Order of two Bloch levels at Γ in a simple cubic lattice with space group Pa3̄

A particle in the infinite continuum has H = −∇² + V, with

V = 8 C₁
C₁ = cos 2x sin 2y sin z + cyclic

Lengths are in units of a/2π and energies of (2πħ/a)²/2m, for a cube of side a. Reciprocal vectors G = (h, j, l) have integer entries, and |G|² = h² + j² + l².

At Bloch vector k = (0, 0, 0), sector A is even under (x, y, z) → (−x + π, −y, z + π) and (−x, −y, −z), and odd under (−x + π, y + π, z). Sector B is even under (x + π, y, −z + π) and (x, −y + π, z + π), and odd under (−x + π, y + π, z). Bound their lowest levels, E_A and E_B, and Δ = E_B − E_A. “+ cyclic” adds the two images, under x → y → z → x, of all the terms before it in its sum.

Bounds and percentage ranges are rounded outwards (lower limits down, upper ones up), and each term in a sum's upper bound is rounded up. Percentages and bounds on Δ come from the printed numbers.

Term by term V ≥ −(8×3) = −24, and subdividing the cell proves V ≥ v = −11.2.

Sector A has symmetrized waves of kinetic energy 1, 2, 2, …, of which six are needed.

function | kinetic energy t | mean square
f₁ = cos y | 1 | 1/2
f₂ = cos 2x sin y sin z | 6 | 1/8
f₃ = sin x cos y sin 2z | 6 | 1/8
f₄ = sin 2x sin 2y cos 2z | 12 | 1/8
f₅ = cos 2x sin 3y sin z | 14 | 1/8
f₆ = sin x cos 3y sin 2z | 14 | 1/8

C₁f₁ = (1/2) f₂ + (1/2) f₃ + (1/2) f₄ + (1/2) f₅ + (1/2) f₆
Vf₁ = 4 f₂ + 4 f₃ + 4 f₄ + 4 f₅ + 4 f₆

So f₁ has energy θ = 1, and squared couplings (after normalization) w₂ = 4²/4 = 4, w₃ = 4²/4 = 4, w₄ = 4²/4 = 4, w₅ = 4²/4 = 4 and w₆ = 4²/4 = 4. W = V − v is nonnegative with mean 11.2 in f₁, so Cauchy–Schwarz gives W ≥ |Wf₁⟩⟨Wf₁|/⟨f₁, Wf₁⟩ (Aronszajn). This rank-one term lifts the lowest level of −∇² + v from −10.2 to at least E, for any E between that and the next level, −9.2, at which Σ w/(t + v − E) ≤ 11.2²/(E + 10.2) − 11.2. At E = −9.21 the left side is 8/4.01 + 4/10.01 + 8/12.01 ≤ 1.996 + 0.400 + 0.667 = 3.063 and the right is at least 115.507, so E_A ≥ −9.21. V averages 0 in f₂, so f₁ + u f₂ has energy (1 + 2 u + 1.5 u²)/(1 + 0.25 u²), and u = −0.7 gives E_A ≤ 0.30.

Sector B starts at t = 1, 2, 3, …, of which seven are needed.

function | t | mean square
g₁ = sin y | 1 | 1/2
g₂ = cos 2x cos y sin z | 6 | 1/8
g₃ = sin x sin y sin 2z | 6 | 1/8
g₄ = sin 2x cos 2z | 8 | 1/4
g₅ = sin 2x cos 2y cos 2z | 12 | 1/8
g₆ = cos 2x cos 3y sin z | 14 | 1/8
g₇ = sin x sin 3y sin 2z | 14 | 1/8

C₁g₁ = (1/2) g₂ − (1/2) g₃ + (1/2) g₄ − (1/2) g₅ − (1/2) g₆ + (1/2) g₇
Vg₁ = 4 g₂ − 4 g₃ + 4 g₄ − 4 g₅ − 4 g₆ + 4 g₇

Here θ = 1, and w₂ = 4²/4 = 4, w₃ = 4²/4 = 4, w₄ = 4²/2 = 8, w₅ = 4²/4 = 4, w₆ = 4²/4 = 4 and w₇ = 4²/4 = 4. Now W has mean 11.2, and E = −9.21 lies between −10.2 and −9.2. The sum is 8/4.01 + 8/6.01 + 4/10.01 + 8/12.01 ≤ 1.996 + 1.332 + 0.400 + 0.667 = 4.395, against 11.2²/0.99 − 11.2 ≥ 115.507, so E_B ≥ −9.21. V averages 0 in g₄, so g₁ + u g₄ has energy (1 + 4 u + 4 u²)/(1 + 0.5 u²), and u = −0.5 gives E_B ≤ 0.00.

So far −9.51 ≤ Δ ≤ 9.21, which leaves the order open. Now let P project on a sector's n functions of least kinetic energy, listed above or not. Ritz's upper bound ignores the rest. Schur's lower bound keeps the couplings to them, but lowers V to −11.2 among them. Aronszajn's lowers W = V + 11.2 ≥ 0 to WP(PWP)⁻¹PW, and also bounds the second level, which Temple's inequality needs.

sector | n | Ritz (upper) | Schur | Aronszajn | Temple | (upper − best lower)/splitting | time
A | 1 | 1.00 | −9.21 | −9.21 | no bound | 4892% | 6 ms
A | 3 | 1.00 | −8.76 | −8.24 | no bound | 4428% | 10 ms
A | 7 | −0.31 | −6.73 | −5.74 | no bound | 2602% | 8 ms
A | 19 | −0.65 | −3.66 | −2.92 | no bound | 1088% | 15 ms
A | 43 | −1.57 | −2.10 | −2.02 | −29.80 | 216% | 26 ms
A | 100 | −1.826 | −1.869 | −1.866 | −3.996 | 19% | 83 ms
A | 224 | −1.8561 | −1.8575 | −1.8574 | −1.9724 | 0.62% | 0.3 s
B | 1 | 1.00 | −9.21 | −9.21 | no bound | 4892% | 6 ms
B | 3 | 1.00 | −7.21 | −7.21 | no bound | 3934% | 7 ms
B | 7 | 0.38 | −7.16 | −5.83 | no bound | 2976% | 7 ms
B | 16 | −1.09 | −3.65 | −3.01 | no bound | 920% | 19 ms
B | 38 | −1.84 | −2.26 | −2.18 | −10.24 | 163% | 21 ms
B | 86 | −2.036 | −2.078 | −2.075 | −3.125 | 19% | 52 ms
B | 193 | −2.0640 | −2.0660 | −2.0659 | −2.1506 | 0.91% | 0.2 s
B | 263 | −2.06524 | −2.06565 | −2.06564 | −2.08844 | 0.19% | 0.4 s

Hence −0.20954 ≤ Δ ≤ −0.20784, and B is lower. The table's percentages take the splitting as 0.20869.

First-order perturbation theory gives Δ = 0, missing the splitting. Second order gives 1 − 8/5 − 4/11 − 8/13 ≈ −1.579 for A, which is provably too high, by 132% to 134% of |Δ|. For B it gives 1 − 8/5 − 8/7 − 4/11 − 8/13 ≈ −2.722, which is provably too low, by 313% to 316% of |Δ|.

Against E_B ≈ −2.07, at n = 7 the Ritz value, 0.38, is 2.45 too high and the Schur bound, −7.16, is 5.09 too low. The omitted part of the state has mean kinetic energy 8.6 and mean potential −2 (uncertified), where the bound assumes −11.2. Giving every omitted function the least of their kinetic energies, 6, makes the Schur bound −8.50, which multiplies its error by 1.3. Using the floor −24 instead makes the Schur bound −18.64, which multiplies its error by 3.3.